Barta and Temple with polynomials for a Coulomb-plus-linear potential in a box

(a) A particle in the interval 0 < x < 1, with ψ = 0 on the boundary, has H = −d²/dx² + V with V = −1/x − 12x (ħ²/2m = 1). E₀ is its lowest energy. Enclose E₀.
(b) As in (a), with V = −2/x − 12x.
(c) As in (a), with V = −3/x − 12x.

Bounds are rounded outwards (lower ones down, upper ones up), the second level without V is rounded down, and energy variances are rounded up. Gaps and percentages come from the rounded numbers as printed.

(a) Writing ψ = xf(x) makes f a radial function in 3 dimensions, with ∇²f = f″ + 2f′/x and weight x².

If f > 0 inside, Barta's inequality gives E₀ ≥ inf U, where U = Hf/f.

For f = (1 − x)(1 + x/2) = 1 − x/2 − x²/2, Hf = 7/2 − 23x/2 + 6x² + 6x³, and
  (1 − x)(2 + x)(U + 1/8) = 29/4 − 185x/8 + 95x²/8 + 12x³ = (x − 1/2)²(631/40 + 12x) + (81/10)(x − 23/36)² ≥ 0
so E₀ ≥ −1/8 = −0.125.

Without V the second level of this sector is 4π² > 39. As for hydrogen, −(1/10)∇² − 1/x ≥ −(1/2)²/(1/10) = −5/2, which leaves 9/10 of the kinetic energy. As
  V + 1/x + 12 = 12 − 12x = 12(1 − x) ≥ 0
H's second level is E₁ ≥ 351/10 − 5/2 − 12 > 20 = ρ. If E₁ ≥ ρ, then (H − E₀)(H − ρ) ≥ 0, so a state of mean energy η < ρ and variance σ² gives Temple's bounds η − σ²/(ρ − η) ≤ E₀ ≤ η.

For f = 1 − 2x² + x³, (H − 1)f = −1/x + 11 − 22x + x² + 23x³ − 12x⁴. Averaging over the normalized measure, ⟨xⁿ⟩ = 3/(n + 3). Then
  ‖f‖² = ⟨1 − 4x² + 2x³ + 4x⁴ − 4x⁵ + x⁶⟩ = 1 − 12/5 + 1 + 12/7 − 3/2 + 1/3 = 31/210
  (f, (H − 1)f) = ⟨−1/x + 11 − 20x − 22x² + 78x³ − 36x⁴ − 45x⁵ + 47x⁶ − 12x⁷⟩ = −3/2 + 11 − 15 − 66/5 + 39 − 108/7 − 135/8 + 47/3 − 18/5 = 53/840
  ‖(H − 1)f‖² = ⟨1/x² − 22/x + 165 − 486x + 460x² + 486x³ − 1275x⁴ + 574x⁵ + 505x⁶ − 552x⁷ + 144x⁸⟩ = 3 − 33 + 165 − 729/2 + 276 + 243 − 3825/7 + 861/4 + 505/3 − 828/5 + 432/11 = 1513/4620
so η = 1 + (53/840)/(31/210) = 177/124 and σ² = (1513/4620)/(31/210) − (53/124)² < 2.04. Thus E₀ ≥ 177/124 − 2.04/(20 − 177/124) > 1.317.

So 1.317 ≤ E₀ ≤ 1.428, a gap of 1.1% of the kinetic energy (9.91). Numerically (uncertified) E₀ ≈ 1.3892. On the same scale the lower bounds −0.125 and 1.317 miss it by 15% and 0.73%, and the upper by 0.39%.

(b) For f = (1 − x)(1 − x/8) = 1 − 9x/8 + x²/8, Hf = 1/(4x) + 3/2 − 49x/4 + 27x²/2 − 3x³/2, and
  x(8 − x)(1 − x)(U + 8/3) = 2 + 100x/3 − 122x² + 332x³/3 − 12x⁴ = x(x − 2/3)²(284/3 − 12x) + (86/9)(x − 59/129)² + 4/3483 ≥ 0
so E₀ ≥ −8/3 > −2.667.

As for hydrogen, −(1/5)∇² − 2/x ≥ −1²/(1/5) = −5, which leaves 4/5 of the kinetic energy. As
  V + 2/x + 12 = 12 − 12x = 12(1 − x) ≥ 0
H's second level is E₁ ≥ 156/5 − 5 − 12 > 14 = ρ.

For f = 1 − 3x/4 − 3x²/4 + x³/2, (H + 1)f = −1/(2x) + 7 − 69x/4 + 29x²/4 + 19x³/2 − 6x⁴. Averaging over the normalized measure, ⟨xⁿ⟩ = 3/(n + 3). Then
  ‖f‖² = ⟨1 − 3x/2 − 15x²/16 + 17x³/8 − 3x⁴/16 − 3x⁵/4 + x⁶/4⟩ = 1 − 9/8 − 9/16 + 17/16 − 9/112 − 9/32 + 1/12 = 65/672
  (f, (H + 1)f) = ⟨−1/(2x) + 59/8 − 177x/8 + 235x²/16 + 41x³/2 − 435x⁴/16 + x⁵ + 37x⁶/4 − 3x⁷⟩ = −3/4 + 59/8 − 531/32 + 141/16 + 41/4 − 1305/112 + 3/8 + 37/12 − 9/10 = 1/3360
  ‖(H + 1)f‖² = ⟨1/(4x²) − 7/x + 265/4 − 995x/4 + 6233x²/16 − 889x³/8 − 5747x⁴/16 + 1379x⁵/4 + 13x⁶/4 − 114x⁷ + 36x⁸⟩ = 3/4 − 21/2 + 265/4 − 2985/16 + 18699/80 − 889/16 − 2463/16 + 4137/32 + 13/12 − 171/5 + 108/11 = 833/5280
so η = −1 + (1/3360)/(65/672) = −324/325 and σ² = (833/5280)/(65/672) − (1/325)² < 1.64. Thus E₀ ≥ −324/325 − 1.64/(14 + 324/325) > −1.107.

So −1.107 ≤ E₀ ≤ −0.996, a gap of 1.1% of the kinetic energy (9.91). Numerically (uncertified) E₀ ≈ −1.0437. On the same scale the lower bounds −2.667 and −1.107 miss it by 16% and 0.64%, and the upper by 0.48%.

(c) For f = (1 − x)(1 − x/2) = 1 − 3x/2 + x²/2, Hf = 3/2 − 27x/2 + 18x² − 6x³, and
  (2 − x)(U + 9) = 21 − 33x + 12x² = (1 − x)(21 − 12x) ≥ 0
so E₀ ≥ −9.

For f = (1 − x)(1 − x/2 + x²/4) = 1 − 3x/2 + 3x²/4 − x³/4, Hf = −45x/4 + 75x²/4 − 9x³ + 3x⁴, and
  (1 − x)(4 − 2x + x²)(U + 5) = 20 − 75x + 90x² − 41x³ + 12x⁴ = (x − 1/2)²[12(x − 29/24)² + 589/240] + (1521/40)(x − 49/78)² ≥ 0
so E₀ ≥ −5.

As for hydrogen, −(1/4)∇² − 3/x ≥ −(3/2)²/(1/4) = −9, which leaves 3/4 of the kinetic energy. As
  V + 3/x + 12 = 12 − 12x = 12(1 − x) ≥ 0
H's second level is E₁ ≥ 117/4 − 9 − 12 > 8 = ρ.

For f = 1 − 4x/3 + x²/3, (H + 4)f = −1/(3x) + 6 − 55x/3 + 52x²/3 − 4x³. Averaging over the normalized measure, ⟨xⁿ⟩ = 3/(n + 3). Then
  ‖f‖² = ⟨1 − 8x/3 + 22x²/9 − 8x³/9 + x⁴/9⟩ = 1 − 2 + 22/15 − 4/9 + 1/21 = 22/315
  (f, (H + 4)f) = ⟨−1/(3x) + 58/9 − 238x/9 + 394x²/9 − 299x³/9 + 100x⁴/9 − 4x⁵/3⟩ = −1/2 + 58/9 − 119/6 + 394/15 − 299/18 + 100/21 − 1/2 = 1/35
  ‖(H + 4)f‖² = ⟨1/(9x²) − 4/x + 434/9 − 2084x/9 + 4921x²/9 − 6152x³/9 + 4024x⁴/9 − 416x⁵/3 + 16x⁶⟩ = 1/3 − 6 + 434/9 − 521/3 + 4921/15 − 3076/9 + 4024/21 − 52 + 16/3 = 41/315
so η = −4 + (1/35)/(22/315) = −79/22 and σ² = (41/315)/(22/315) − (9/22)² = 821/484. Thus E₀ ≥ −79/22 − (821/484)/(8 + 79/22) = −953/255 > −3.738.

So −3.738 ≤ E₀ ≤ −3.590, a gap of 1.5% of the kinetic energy (10.1). Numerically (uncertified) E₀ ≈ −3.6094. On the same scale the lower bounds −9.000, −5.000 and −3.738 miss it by 53%, 14% and 1.3%, and the upper by 0.19%.